Glauber dynamics of the hard-core gas on the cubic lattice with a site on every edge

Every site of the cubic lattice with a site on every edge (each corner site has 6 neighbours; each edge site has 2 neighbours) has a particle (●) or none (○). A configuration's weight has a factor 0 per bond with both ends occupied, 1/3 per particle on corner sites and 3 per particle on edge sites. At rate 1 each site is redrawn given the rest. Bound the generator's least nonzero decay rate Δ, for all large periodic systems whose sides are multiples of 6 cells.

All bounds and ranges are rounded outwards (lower limits down, upper ones up). The percentage width comes from the printed bounds.

Dobrushin's bound. A one-site difference between two coupled copies heals at rate 1. It spreads to a neighbour no faster than its influence, the total variation by which it changes that neighbour's law. So Δ ≥ 1 − Σ influence. Throughout, outside neighbours are treated as independent, even if shared or adjacent, which only adds cases. A site's law, as one neighbour (the partner) changes, with one row for each value of its odds:
other neighbours | odds ●:○ without the partner | P(●) if the partner is ●, ○ | influence
corner site:
●●●●● | 0:1 | 0, 0 | 0
○○○○○ | 1:3 | 0, 1/4 | 1/4
edge site:
● | 0:1 | 0, 0 | 0
○ | 3:1 | 0, 3/4 | 3/4
Here weighting corner and edge sites 3:1 multiplies each term by the neighbour's weight over the site's, and 1 − max(2·3/4, 6·1/4) is −1/2, so it fails.

Pairs. Minus the generator is a sum H of projectors hₓ = 1 − (conditional average over site x), which commute unless adjacent, so H² ≥ H + Σ{h,h′} over bonds. Also {h,h′} ≥ −c(th + h′/t) for any t > 0, with c the two sites' maximal correlation given the rest. The largest distinct values:
their odds without each other | joint weights | c²
1:3, 3:1 | [[0,1], [9,3]] | 9²/(1·12·9·4) = 3/16
So c ≤ 0.4331. Then weighting corner and edge sites 7:4 multiplies each term by the neighbour's weight over the site's, and 1 − max((24/7)·0.4331, (7/2)·0.4331) is about −0.52, so it fails.

Clusters. A semidefinite program shares the products in H² among the bonds and the connected sets of k sites, so that each set's Σb{h,h′} + Σah is ≥ 0 for every boundary. Then Δ ≥ 1 − Σa, summed over the sets that contain a site.
k | shapes | boundary cases | Δ ≥ (each a constant) | Δ ≥ (each a depends on the neighbours) | unknowns in the latter | seconds
2 | 1 | 3 | fails (≈ −0.50) | fails (≈ −0.50) | 2 | 0.01
3 | 2 | 11 | fails (≈ −0.061) | fails (≈ −0.061) | 10 | 0.03
4 | 2 | 18 | 0.150 | 0.150 | 16 | 0.09
5 | 4 | 40 | 0.349 | 0.349 | 35 | 0.3
Without the positive products of non-neighbours, k = 5 gives none.

Upper bound. Δ ≤ ⟨H²⟩/⟨H⟩ for any test function. Take Σεₓuₓ, with u = 1, 0 on ●, ○ and ε alternating in sign. With dₓ = hₓuₓ, the ratio is 1 + 2Σ_bonds Re(ε*ε′)⟨dd′⟩/Σ_sites |ε|²⟨d²⟩. Each average lies between its extremes over all boundary conditions of a surrounding patch:
patch | ⟨d²⟩ corner | ⟨d²⟩ edge | ⟨dd′⟩ | Δ ≤
8 sites (0.02 s) | 0 to 0.0698 | 0.156 to 0.188 | 0 to 0.0433 | 1.00
10 sites (0.03 s) | 0.00006 to 0.00722 | 0.156 to 0.188 | 0 to 0.0433 | 1.00
14 sites (0.06 s) | 0.000061 to 0.000213 | 0.167 to 0.188 | 0 to 0.0141 | 1.00
20 sites (1 s) | 0.000061 to 0.000213 | 0.185 to 0.188 | 0.000045 to 0.00013 | 1.000
Where the ranges allow a ratio of 1 or more, the bound comes from u on a single site, whose ratio is exactly 1. Per cell, the last is 1 + (−12·0.000045)/(0.000213 + 3·0.188). So 0.349 ≤ Δ ≤ 1.000, a width of 65% of the upper bound.